Three gravitating masses, 2, 3 and 3

In the 3D continuum (ħ = 1), three particles with masses 2, 3 and 3 have
H = p₁²/4 + p₂²/6 + p₃²/6 − 6/r₁₂ − 6/r₁₃ − 9/r₂₃.
E is the bottom of the spectrum at zero total momentum, with no exchange symmetry imposed.

Final and intermediate bounds are rounded outwards (lower ones down, upper ones up), with their coefficients rounded in the safe direction and the minima after the result to the nearest. Gaps come from the printed bounds.

1. Pairs. If the momentum k is conjugate to a separation r, then ak² − g/r is a hydrogen atom, so at least −g²/(4a). A sum of such terms is at least the sum of their minima. If each particle splits its kinetic energy equally among its pairs, they get a = 5/24, 5/24, 1/6, and E ≥ −(2·36/(5/24) + 81/(1/6))/4 = −207.9.

2. Pairs at zero total momentum. Each of these momenta is conjugate to its pair's separation, and is squared using p₁ + p₂ + p₃ = 0:
k₁₂ = 2p₁/3 − p₂/3, k₁₂² = 2p₁²/3 + p₂²/3 − 2p₃²/9
k₁₃ = 2p₁/3 − p₃/3, k₁₃² = 2p₁²/3 − 2p₂²/9 + p₃²/3
k₂₃ = p₂/2 − p₃/2, k₂₃² = −p₁²/4 + p₂²/2 + p₃²/2
The kinetic energy is at least 0.24k₁₂² + 0.24k₁₃² + 0.28k₂₃², term by term:
p₁²: (2/3)·0.24 + (2/3)·0.24 − (1/4)·0.28 = 1/4
p₂²: (1/3)·0.24 − (2/9)·0.24 + (1/2)·0.28 = 1/6
p₃²: −(2/9)·0.24 + (1/3)·0.24 + (1/2)·0.28 = 1/6
So E ≥ −(2·36/0.24 + 81/0.28)/4 = −4125/28 ≥ −147.4.

3. Local energy. The positive ψ = exp(−7.2r₁₂ − 7.2r₁₃ − 27r₂₃/2) cancels every 1/r, and by Barta's inequality E is at least the least value of
Hψ/ψ = −21.6 − 21.6 − 243/4 − 25.92·cos θ₁ − 32.4·cos θ₂ − 32.4·cos θ₃,
where θᵢ is the triangle's angle at i. With unit vectors eᵢ along the opposite sides, taken round the triangle, Σ wᵢ cos θᵢ = w₁w₂w₃(Σ 1/wᵢ² − |Σ eᵢ/wᵢ|²)/2. Dropping the square leaves (32.4·32.4/25.92 + 32.4·25.92/32.4 + 32.4·25.92/32.4)/2 = 46.17. So E ≥ −150.2.

4. A trial state. Any state's mean energy bounds E from above. Put r₁₂ = x + y, r₁₃ = x + z, r₂₃ = y + z, with volume r₁₂r₁₃r₂₃ dx dy dz. For the weight exp(−αx − βy − γz), let Π = αβγ. In units of 1/Π³, the overlap (the integral of 1) is 2(α + β + γ)(αβ + αγ + βγ) − 4Π, and the integral of 1/r₁₂ is 2α²β² + (α + β + γ)Π. By parts, ψ = e^(−F) has ⟨p²⟩ = ⟨∇²F⟩/2. Take ψ = exp(−3r₁₂/2 − 3r₁₃/2 − 5r₂₃/2).
ψ² has (α, β, γ) = (6, 8, 8), Π = 384 and overlap 2·22·160 − 4·384 = 5504. 1/r₁₂ gives 2·48² + 8448 = 13056, 1/r₁₃ gives 2·48² + 8448 = 13056 and 1/r₂₃ gives 2·64² + 8448 = 16640.
Then p₁² gives (3/2)·13056 + (3/2)·13056 = 39168, p₂² gives (3/2)·13056 + (5/2)·16640 = 61184 and p₃² gives (3/2)·13056 + (5/2)·16640 = 61184. The kinetic energy is (1/4)·39168 + (1/6)·61184 + (1/6)·61184 = 90560/3 and the net attraction is 6·13056 + 6·13056 + 9·16640 = 306432.
Multiplying the exponents by λ gives ⟨H⟩ ≤ 5.4845λ² − 55.674λ. At λ ≈ 5.076, E ≤ −55.674²/(4·5.4845) ≤ −141.2.

Result: −147.4 ≤ E ≤ −141.2. Relative to the trial state's total binding, 141.2, the gaps are 47.2% (equal shares), 4.4% (tuned shares) and 6.4% (local energy). A large basis gives −141.4 (uncertified), 6 above the lower bound and 0.2 below the upper.

In the trial state at λ = 5.076, ⟨p₁²⟩ ≈ 183.36, ⟨p₂²⟩ ≈ 286.42 and ⟨p₃²⟩ ≈ 286.42. The pair terms of step 2 then average:
12: 0.24·154.06 − 6·12.041 ≈ −35.3, against the minimum −37.5
13: 0.24·154.06 − 6·12.041 ≈ −35.3, against the minimum −37.5
23: 0.28·240.58 − 9·15.346 ≈ −70.8, against the minimum −72.3

Second case. Three particles with masses 2, 3 and 3 have
H = p₁²/4 + p₂²/6 + p₃²/6 − 1/r₁₂ − 1/r₁₃ − 1/r₂₃.

1. Pairs. If each particle splits its kinetic energy equally among its pairs, they get a = 5/24, 5/24, 1/6, and E ≥ −(2/(5/24) + 1/(1/6))/4 = −3.9.

2. Pairs at zero total momentum.
k₁₂ = 0.6p₁ − 0.4p₂, k₁₂² = 0.6p₁² + 0.4p₂² − 0.24p₃²
k₁₃ = 0.6p₁ − 0.4p₃, k₁₃² = 0.6p₁² − 0.24p₂² + 0.4p₃²
k₂₃ = p₂/2 − p₃/2, k₂₃² = −p₁²/4 + p₂²/2 + p₃²/2
The kinetic energy is at least 25k₁₂²/96 + 25k₁₃²/96 + k₂₃²/4, term by term:
p₁²: 0.6·(25/96) + 0.6·(25/96) − (1/4)(1/4) = 1/4
p₂²: 0.4·(25/96) − 0.24·(25/96) + (1/2)(1/4) = 1/6
p₃²: −0.24·(25/96) + 0.4·(25/96) + (1/2)(1/4) = 1/6
So E ≥ −(2/(25/96) + 1/(1/4))/4 = −2.92.

3. Local energy. The positive ψ = exp(−1.2r₁₂ − 1.2r₁₃ − 3r₂₃/2) cancels every 1/r, and by Barta's inequality E is at least the least value of
Hψ/ψ = −0.6 − 0.6 − 3/4 − 0.72·cos θ₁ − 0.6·cos θ₂ − 0.6·cos θ₃,
where θᵢ is the triangle's angle at i. Dropping the square leaves (0.72·0.6/0.6 + 0.72·0.6/0.6 + 0.6·0.6/0.72)/2 = 0.97. So E ≥ −2.92.

4. A trial state. Take ψ = exp(−3r₁₂/2 − 3r₁₃/2 − 2r₂₃).
ψ² has (α, β, γ) = (6, 7, 7), Π = 294 and overlap 2·20·133 − 4·294 = 4144. 1/r₁₂ gives 2·42² + 5880 = 9408, 1/r₁₃ gives 2·42² + 5880 = 9408 and 1/r₂₃ gives 2·49² + 5880 = 10682.
Then p₁² gives (3/2)·9408 + (3/2)·9408 = 28224, p₂² gives (3/2)·9408 + 2·10682 = 35476 and p₃² gives (3/2)·9408 + 2·10682 = 35476. The kinetic energy is (1/4)·28224 + (1/6)·35476 + (1/6)·35476 = 56644/3 and the net attraction is 9408 + 9408 + 10682 = 29498.
Multiplying the exponents by λ gives ⟨H⟩ ≤ 4.5564λ² − 7.1182λ. At λ ≈ 0.7811, E ≤ −7.1182²/(4·4.5564) ≤ −2.780.

Result: −2.92 ≤ E ≤ −2.780. Relative to the trial state's total binding, 2.780, the gaps are 40.3% (equal shares), 5.0% (tuned shares) and 5.0% (local energy). A large basis gives −2.782 (uncertified).

In the trial state at λ = 0.7811, ⟨p₁²⟩ ≈ 4.1554, ⟨p₂²⟩ ≈ 5.2231 and ⟨p₃²⟩ ≈ 5.2231. The pair terms of step 2 then average:
12: (25/96)·3.3289 − 1.7733 ≈ −0.906, against the minimum −0.960
13: (25/96)·3.3289 − 1.7733 ≈ −0.906, against the minimum −0.960
23: (1/4)·4.1843 − 2.0134 ≈ −0.967, against the minimum −1.000